Testing a trial state with one node for a well between two plateaus

(a) A particle on the line has H = −d²/dx² + V with V = 20 tanh⁴x + 2 tanh³x (ħ²/2m = 1). E₀ < E₁ < … are its levels. Put t = tanh x ∈ (−1, 1), so that t′ = 1 − t² and V = 20t⁴ + 2t³, which tends to 18 on the left and 22 on the right. The state ψ = tφ with φ = sech³x has as many nodes as the eigenfunction of E₁, and mean energy C. Prove or refute the claim E₁ ≤ C.
(b) A particle on the line has H = −d²/dx² + V with V = 20 tanh⁴x + 4 tanh³x (ħ²/2m = 1). Put t = tanh x ∈ (−1, 1), so that t′ = 1 − t² and V = 20t⁴ + 4t³, which tends to 16 on the left and 24 on the right. The state ψ = (1/8 + t)φ with φ = sech³x has as many nodes as the eigenfunction of E₁, and mean energy C. The rest is as in (a).

Bounds are rounded outwards (lower ones down, upper ones up), and C is rounded towards E₁. Gaps and percentages come from the rounded numbers as printed.

(a) The variational principle covers the trial state only if it is orthogonal to the exact lowest state. Here ψ′/φ = 1 − 4t². Averaging over the normalized φ², (n + 6)⟨tⁿ⁺¹⟩ = n⟨tⁿ⁻¹⟩, so ⟨t²⟩ = 1/7, ⟨t⁴⟩ = 1/21, ⟨t⁵⟩ = 0 and ⟨t⁶⟩ = 5/231. Then
  norm = ⟨t²⟩ = 1/7
  kinetic = ⟨16t⁴ − 8t² + 1⟩ = 16/21 − 8/7 + 1 = 13/21
  potential = ⟨20t⁶ + 2t⁵⟩ = 100/231
so C = (13/21 + 100/231)/(1/7) = 81/11 > 7.363.

The Rosen–Morse potential V₀ = 63t²/4 + 7t/8 has levels eₙ = 63/4 − (7/2 − n)² − (49/256)/(7/2 − n)² while 7/2 − n > √7/4, and a continuum from 119/8. Since
  V − V₀ + 13/4 = 20t⁴ + 2t³ − 63t²/4 − 7t/8 + 13/4 = 20(t² + t/20 − 2/5)² + (1/5)(t − 3/16)² + 11/256 ≥ 0
min–max gives E₁ ≥ 15151/1600 − 13/4 = 9951/1600.

A second Ritz value is always an upper bound. Take φ = e^(−x/4) (sech x)^(5/2) and the orthogonal χ = (t + 1/10)φ. Matrix elements are taken as (g, Hh) = ∫(g′h′ + Vgh). Averaging over the normalized φ², (n + 5)⟨tⁿ⁺¹⟩ = n⟨tⁿ⁻¹⟩ − (1/2)⟨tⁿ⟩, so ⟨t⟩ = −1/10, ⟨t²⟩ = 7/40, ⟨t³⟩ = −23/560, ⟨t⁴⟩ = 611/8960, ⟨t⁵⟩ = −79/3584 and ⟨t⁶⟩ = 2523/71680. Then
  (φ, Hφ) = ⟨20t⁴ + 2t³ + 25t²/4 + 5t/4 + 1/16⟩ = 611/448 − 23/280 + 35/32 − 1/8 + 1/16 = 5181/2240
  (φ, Hχ) = ⟨20t⁵ + 4t⁴ + 179t³/20 + 17t²/8 − 37t/16 − 39/160⟩ = −395/896 + 611/2240 − 4117/11200 + 119/320 + 37/160 − 39/160 = −3949/22400
  (χ, Hχ) = ⟨20t⁶ + 6t⁵ + 257t⁴/20 + 88t³/25 − 263t²/40 − 39t/40 + 1521/1600⟩ = 2523/3584 − 237/1792 + 157027/179200 − 253/1750 − 1841/1600 + 39/400 + 1521/1600 = 1076009/896000
  ‖χ‖² = ⟨t² + t/5 + 1/100⟩ = 7/40 − 1/50 + 1/100 = 33/200
The Ritz values solve (E − 5181/2240)(E − 97819/13440) = 1417691/7526400, so E₀ ≤ 3683/768 − √((66733/26880)² + 1417691/7526400) < 2.276 and E₁ ≤ 3683/768 + √((66733/26880)² + 1417691/7526400) < 7.316. That is less than C, so the claim is true here.

So 6.219 ≤ E₁ ≤ 7.316, a gap of 22% of the spacing E₁ − E₀ (5.03). Numerically (uncertified) E₁ ≈ 7.2320. On the same scale the lower bound misses it by 20%, and the upper by 1.7%.

(b) Here ψ′/φ = −4t² − 3t/8 + 1. Averaging over the normalized φ², (n + 6)⟨tⁿ⁺¹⟩ = n⟨tⁿ⁻¹⟩, so ⟨t⟩ = 0, ⟨t²⟩ = 1/7, ⟨t³⟩ = 0, ⟨t⁴⟩ = 1/21, ⟨t⁵⟩ = 0 and ⟨t⁶⟩ = 5/231. Then
  norm = ⟨t² + t/4 + 1/64⟩ = 1/7 + 1/64 = 71/448
  kinetic = ⟨16t⁴ + 3t³ − 503t²/64 − 3t/4 + 1⟩ = 16/21 − 503/448 + 1 = 859/1344
  potential = ⟨20t⁶ + 9t⁵ + 21t⁴/16 + t³/16⟩ = 100/231 + 1/16 = 1831/3696
so C = (859/1344 + 1831/3696)/(71/448) = 5591/781 > 7.158.

The Rosen–Morse potential V₀ = 63t²/4 + 7t/4 has levels eₙ = 63/4 − (7/2 − n)² − (49/64)/(7/2 − n)² while 7/2 − n > √14/4, and a continuum from 14. Since
  V − V₀ + 53/16 = 20t⁴ + 4t³ − 63t²/4 − 7t/4 + 53/16 = 20(t² + t/10 − 2/5)² + (1/20)(t − 3/2)² ≥ 0
min–max gives E₁ ≥ 3751/400 − 53/16 = 1213/200.

Take φ = e^(−x/3) (sech x)^(8/3) and the orthogonal χ = (t + 1/8)φ. Averaging over the normalized φ², (n + 16/3)⟨tⁿ⁺¹⟩ = n⟨tⁿ⁻¹⟩ − (2/3)⟨tⁿ⟩, so ⟨t⟩ = −1/8, ⟨t²⟩ = 13/76, ⟨t³⟩ = −83/1672, ⟨t⁴⟩ = 137/2090, ⟨t⁵⟩ = −217/8360 and ⟨t⁶⟩ = 4327/129580. Then
  (φ, Hφ) = ⟨20t⁴ + 4t³ + 64t²/9 + 16t/9 + 1/9⟩ = 274/209 − 83/418 + 208/171 − 2/9 + 1/9 = 927/418
  (φ, Hχ) = ⟨20t⁵ + 13t⁴/2 + 185t³/18 + 3t² − 7t/3 − 23/72⟩ = −217/418 + 1781/4180 − 15355/30096 + 39/76 + 7/24 − 23/72 = −1971/16720
  (χ, Hχ) = ⟨20t⁶ + 9t⁵ + 2125t⁴/144 + 713t³/144 − 79t²/12 − 23t/18 + 529/576⟩ = 4327/6479 − 1953/8360 + 58225/60192 − 59179/240768 − 1027/912 + 23/144 + 529/576 = 4593537/4146560
  ‖χ‖² = ⟨t² + t/4 + 1/64⟩ = 13/76 − 1/32 + 1/64 = 189/1216
The Ritz values solve (E − 927/418)(E − 170131/23870) = 143883/1609300, so E₀ ≤ 1059571/226765 − √((1113347/453530)² + 143883/1609300) < 2.200 and E₁ ≤ 1059571/226765 + √((1113347/453530)² + 143883/1609300) < 7.146. That is less than C, so the claim is true here.

So 6.065 ≤ E₁ ≤ 7.146, a gap of 22% of the spacing E₁ − E₀ (4.94). Numerically (uncertified) E₁ ≈ 7.0978. On the same scale the lower bound misses it by 21%, and the upper by 0.98%.